The dipole polarizability of Hulthén's screened hydrogen atom (screening 1/2), in three dimensions

One particle moves in the 3D continuum with H = −½∇² + V and V = −(1/2)/(exp(r/2) − 1). The positive function ψ = [exp(−3r/4) − exp(−5r/4)]/r solves Hψ = Eψ with E = −9/32, and so is the ground state. For W = r cos θ, bound α = 2⟨Wψ|(H − E)⁻¹|Wψ⟩/⟨ψ|ψ⟩ from both sides, using only averages in ψ. Bounds are rounded outwards. Widths are taken from the printed bounds; other table entries, intermediate steps and diagnostics use unrounded values.

As an exception, percentages come from the printed numbers.

The density ψ² has ⟨r⟩ = 47/30, ⟨r²⟩ = 1489/450, ⟨r³⟩ = 39743/4500 and ⟨r⁴⟩ = 965041/33750. With u = rψ′/ψ, ⟨u²⟩ = 95/32, ⟨u²r⟩ = 2481/320 and ⟨u²r²⟩ = 176893/7200, and by parts ⟨2urᵏ⟩ = −(k + 3)⟨rᵏ⟩. The angular factor Y = cos θ has mean square 1/3, and −r²∇²Y = 2Y.

For a trial response Fψ, the energy above E is ½⟨|∇F|²⟩, so Hylleraas's principle reads α ≥ ⟨4FW − |∇F|²⟩. With F = f(r)Y this is (1/3)⟨4fr − f′² − 2f²/r²⟩. The best multiple of r gives Kirkwood's α ≥ (1/3)×(1489/225)²/3 = 2217121/455625 ≈ 4.866. Adding r² gives the matrix [3, 94/15; 94/15, 1489/75] and source v = (1489/225, 39743/2250), so f = 4656r/4565 + 15551r²/27390 and α ≥ (1/3)×16.7784 > 5.5927.

From above, take any flow J that carries the induced charge, −∇·(ψ²J) = 2ψ²W. Then ⟨4FW − |∇F|²⟩ = ⟨|J|² − |J − ∇F|²⟩, so α ≤ ⟨|J|²⟩ (Thomson's principle), with no need for a gap. For J = aY r̂ + br∇Y, any a(r) fixes 2b = 2r² + ra′ + (2 + 2u)a, and α ≤ (1/3)⟨a² + 2b²⟩. A purely angular flow gives α ≤ (2/3)⟨r⁴⟩ = 965041/50625 ≈ 19.07. For a = c, the bound is (1/6)[1930082/16875 − 2×(1489/75)c + Bc²], with B = 4×(95/32) − 6 = 47/8. At c = 11912/3525 it is α ≤ 750059/95175 ≈ 7.881. Two terms have B = [47/8, 977/80; 977/80, 7081/200] and the source 3v, so a = 0.9473 + 1.170 r and α ≤ 5.5954.

With n terms on each side (powers 1, 2, 3, 4, … in f, and one lower in a):
n | ms | α ≥ | α ≤ | width/α
1 | 0.9 | 4.86 | 7.89 | 54%
2 | 2 | 5.5927 | 5.5954 | 0.048%
3 | 5 | 5.593226 | 5.593264 | 0.00068%
4 | 10 | 5.59322939 | 5.59322961 | 3.9×10⁻⁶%

Before rounding, the width is exactly ⟨|J − ∇F|²⟩. The flow accounts for 76% of it at n = 1 and 80% at n = 2. Kirkwood's value, 2217121/455625, is 13% too low. Read backwards with the last row, Unsöld's α ≤ 2⟨W²⟩/Δ limits the gap Δ from E to this channel's spectrum to at most 0.3944, which says less than the continuum's threshold, 9/32 above E.